Boundary terms in a cluster bound for the extended Hubbard model on a chain with triangles, hexagons and four sites per cell at n = 1/2

Spin-½ electrons move on an infinite one-dimensional lattice with sites A, B, C and D in each cell. Each cell's bonds, with the far end's cell offset in brackets, are of five types:
  α: A–C
  β: A–D
  γ: B–C
  δ: C–D
  ζ: A–B(1), B–A(1)
Coordination numbers are 4 for A, 3 for B and C, and 2 for D.

  H = Σ_bonds [−t T_ij + V n_i n_j] + Σ_sites U d_i,

with T_ij = Σ_σ (c†_iσ c_jσ + h.c.), n_i = n_i↑ + n_i↓ and d_i = n_i↑ n_i↓. Here t = 1, V = 3 and U = 16. There are n = 1/2 electrons per site, or 2 per cell, and e is the ground-state energy per site.

Take the cluster A0 B0 C0 D0 A1 B1, with sites numbered 1 to 6 in that order. Sites are named by position, so B1 is site B of cell 1. Which equalities between the means of equivalent operators raise its lower bound on e most, once the weights of H's own terms are optimized?

Bounds are rounded outwards (lower ones down, upper ones up). Gaps and percentages come from the printed numbers.

Averaging a ground state over the lattice's symmetries keeps its energy and gives equivalent terms equal means. So if a cluster operator h has the same total coefficient, for each type of term, as one cell of H − μ Σ n_i, then 4e − 2μ = ⟨h⟩, which is at least the lowest level λ of h over all sectors of particle number and Sᶻ. Each bound has its own best μ, and a cluster's means refer to a mixture of the lowest states of h with the right density. The cluster has the bonds α 13, β 14, γ 23, δ 34, ζ 16 25. Equal weights give
  h = −(T_13 + T_14 + T_16 + T_23 + T_25 + T_34) + 8(d_1 + d_2 + d_5 + d_6) + 16(d_3 + d_4) + 3(n_1 n_3 + n_1 n_4 + n_1 n_6 + n_2 n_3 + n_2 n_5 + n_3 n_4) − μ[0.5(n_1 + n_2 + n_5 + n_6) + (n_3 + n_4)],
and e ≥ −0.6393 at μ ≈ 3.56. The largest sector has 400 states. Some of the means that should agree are (uncertified)
  T_16 0.706, T_25 0.880;
  n_1 n_6 0.049, n_2 n_5 0.010;
  n_1 0.197, n_5 0.635;
  n_2 0.346, n_6 0.823.
The optimized weights, at μ = 2.23, round to
  h = −T_13 − T_14 − T_23 − T_34 − 0.57 T_16 − 1.43 T_25 + 15.27 d_1 + 0.73 d_5 + 14.17 d_2 + 1.83 d_6 + 16 d_3 + 16 d_4 + 3 n_1 n_3 + 3 n_1 n_4 + 3 n_2 n_3 + 3 n_3 n_4 + 5.68 n_1 n_6 + 0.32 n_2 n_5 − 3.04 n_1 + 0.81 n_5 − 1.13 n_2 − 1.1 n_6 − 2.23 n_3 − 2.23 n_4.
With 0, 1, 2, … electrons the lowest levels are about 0.00, −4.68, −6.50, −6.554, −6.04, −4.95, −2.60, 2.03, 15.77, 32.93, 53.19, 82.25, 118.16. The proved minimum gives e ≥ [−6.5538 + 2.23 × 2]/4 ≥ −0.5235.

Upper bounds come from trial states. Uncorrelated sites, filled at random so as to minimize just the on-site terms, have energy 1.125. A Hartree–Fock state (local spins up to 0.45, hardly any net spin) gives e ≤ −0.2784. Matrix-product states of bond dimension 16, 40 and 100 give e ≤ −0.2962, −0.3010 and −0.3015. A gap is the distance from a lower bound to −0.3015, relative to the energy 1.125 + 0.3015 = 1.4265 gained over the uncorrelated sites.

If operators F and G are equivalent in the lattice, a multiple of F − G may be added to h, and the best one forces ⟨F⟩ = ⟨G⟩. We write S_i for the spin at i, X_ij = Σ_σ (c†_iσ c_jσ + h.c.) n_i,−σ and S_ij = ½ c†_i σ c_j + h.c. (σ being the Pauli matrices). For the five types of operator whose means disagree most, among simple ones on up to three orbitals, imposing just the most violated relation gives
  T_12 − T_56, with mean 0.195: e ≥ −0.5200;
  n_5 T_12 − n_1 T_56, with mean 0.098: e ≥ −0.5164;
  n_6 T_12 − n_2 T_56, with mean 0.093: e ≥ −0.5220;
  n_5 T_26 − n_1 T_26, with mean 0.085: e ≥ −0.5177;
  S_6·S_15 − S_2·S_15, with mean 0.063: e ≥ −0.5101.
Each step below makes such trials and keeps the best, reoptimizing all coefficients. An arrow is a translation, and ~ another symmetry.
step | F | G | their sites | ⟨F⟩, ⟨G⟩ before | both after | lower bound | its rise as a share of the starting gap
1 | S_6·S_15 | S_2·S_15 | B1 A0 A1 ~ B0 A0 A1 | 0.010, −0.053 | −0.005 | −0.5101 | 6.0%
2 | n_1 n_2 | n_5 n_6 | A0 B0 → A1 B1 | 0.213, 0.180 | 0.210 | −0.5074 | 1.2%
3 | T_12 | T_56 | A0 B0 → A1 B1 | 0.043, −0.047 | 0.019 | −0.5065 | 0.4%
4 | S_5·S_16 | S_1·S_25 | A1 A0 B1 ~ A0 B0 A1 | 0.026, 0.009 | 0.007 | −0.5057 | 0.4%
5 | n_2 T_15 | n_6 T_15 | B0 A0 A1 ~ B1 A0 A1 | 0.011, 0.001 | 0.003 | −0.5053 | 0.2%
6 | X_51 | X_15 | A1 A0 ~ A0 A1 | 0.010, −0.0002 | 0.004 | −0.5046 | 0.3%
7 | S_2·S_16 | S_6·S_25 | B0 A0 B1 ~ B1 B0 A1 | 0.014, 0.002 | 0.021 | −0.5044 | 0.1%
8 | S_5·S_26 | S_1·S_26 | A1 B0 B1 ~ A0 B0 B1 | −0.006, −0.012 | −0.010 | −0.5041 | 0.1%
9 | X_65 | X_21 | B1 A1 → B0 A0 | 0.012, 0.007 | 0.008 | −0.5040 | 0.05%

At step 2 the largest mismatch, 0.121 between T_12 and T_56, would have gained 0.0011, against 0.0027 for the one kept.

Optimizing the weights of H's terms imposes 6 relations and gives −0.5235. Whole families, with P_ij = c†_i↑ c†_i↓ c_j↓ c_j↑ + h.c., Y_ij = Σ_σ (c†_iσ c_jσ + h.c.)(n_i,−σ − n_j,−σ)² and R_kij = c†_k↑ c†_k↓ (c_i↓ c_j↑ + c_j↓ c_i↑) + h.c., add to that:
family | more relations | lower bound | share of that gap closed
+ S_k·S_ij | 6 | −0.5078 | 7.1%
+ n_k T_ij | 6 | −0.5081 | 6.9%
+ n_k S_i·S_j | 6 | −0.5137 | 4.4%
+ n_i n_j | 1 | −0.5151 | 3.8%
+ R_kij | 6 | −0.5164 | 3.2%
+ n_k n_i n_j | 2 | −0.5176 | 2.7%
+ X_ij | 6 | −0.5179 | 2.5%
+ T_ij | 1 | −0.5200 | 1.6%
+ S_i·S_j | 2 | −0.5206 | 1.3%
+ n_i d_j | 6 | −0.5211 | 1.1%
+ d_k T_ij | 6 | −0.5219 | 0.7%
+ Y_ij | 2 | −0.5227 | 0.4%
+ P_ij | 2 | −0.5233 | 0.1%
+ the families on up to two orbitals together | 22 | −0.5083 | 6.8%
+ the families on up to three orbitals together | 60 | −0.5025 | 9.5%
The first eight families' largest mismatches at the optimized weights are S_6·S_15 0.010 against S_2·S_15 −0.053; n_5 T_12 0.071 against n_1 T_56 −0.027; n_6 S_2·S_5 −0.003 against n_2 S_1·S_6 −0.017; n_1 n_2 0.218 against n_5 n_6 0.179; R_512 0.032 against R_156 0.0004; n_1 n_2 n_6 0.025 against n_2 n_5 n_6 0.005; X_21 0.020 against X_65 −0.004; T_12 0.114 against T_56 −0.081.
The families d_i d_j and d_k S_i·S_j, with eight relations in all, gain next to nothing alone and have no row. The last row took 5 s from a warm start, and the nine chosen relations reach 93% of its gain over their starting point.

The gap 0.2010 of the best bound splits among the terms of H by the difference of their uncertified means:
term | coefficient per site | mean in the bound | in the best trial state | part of the gap
d_i on A | 4 | 0.00597 | 0.00071 | −0.0210
d_i on B | 4 | 0.00121 | 0.00097 | −0.0010
d_i on C | 4 | 0.00133 | 0.00290 | 0.0063
d_i on D | 4 | 0.00272 | 0.00091 | −0.0072
T_ij on α bonds | −0.25 | 0.31586 | 0.17388 | 0.0355
n_i n_j on α bonds | 0.75 | 0.05953 | 0.01245 | −0.0353
T_ij on β bonds | −0.25 | 0.49923 | 0.39659 | 0.0257
n_i n_j on β bonds | 0.75 | 0.19180 | 0.04760 | −0.1082
T_ij on γ bonds | −0.25 | 0.34868 | 0.56953 | −0.0552
n_i n_j on γ bonds | 0.75 | 0.10395 | 0.09385 | −0.0076
T_ij on δ bonds | −0.25 | 0.70854 | 0.62665 | 0.0205
n_i n_j on δ bonds | 0.75 | 0.05438 | 0.08219 | 0.0209
T_ij on ζ bonds | −0.5 | 0.86367 | 0.29474 | 0.2845
n_i n_j on ζ bonds | 1.5 | 0.03019 | 0.05893 | 0.0431

Result: −0.5025 ≤ e ≤ −0.3015, a gap of 14%. The lower bound comes from adding the families on up to three orbitals together, by a separate certificate that is not shown. The best mean-field energy found, −0.2784, is too high by 0.0231 to 0.2241.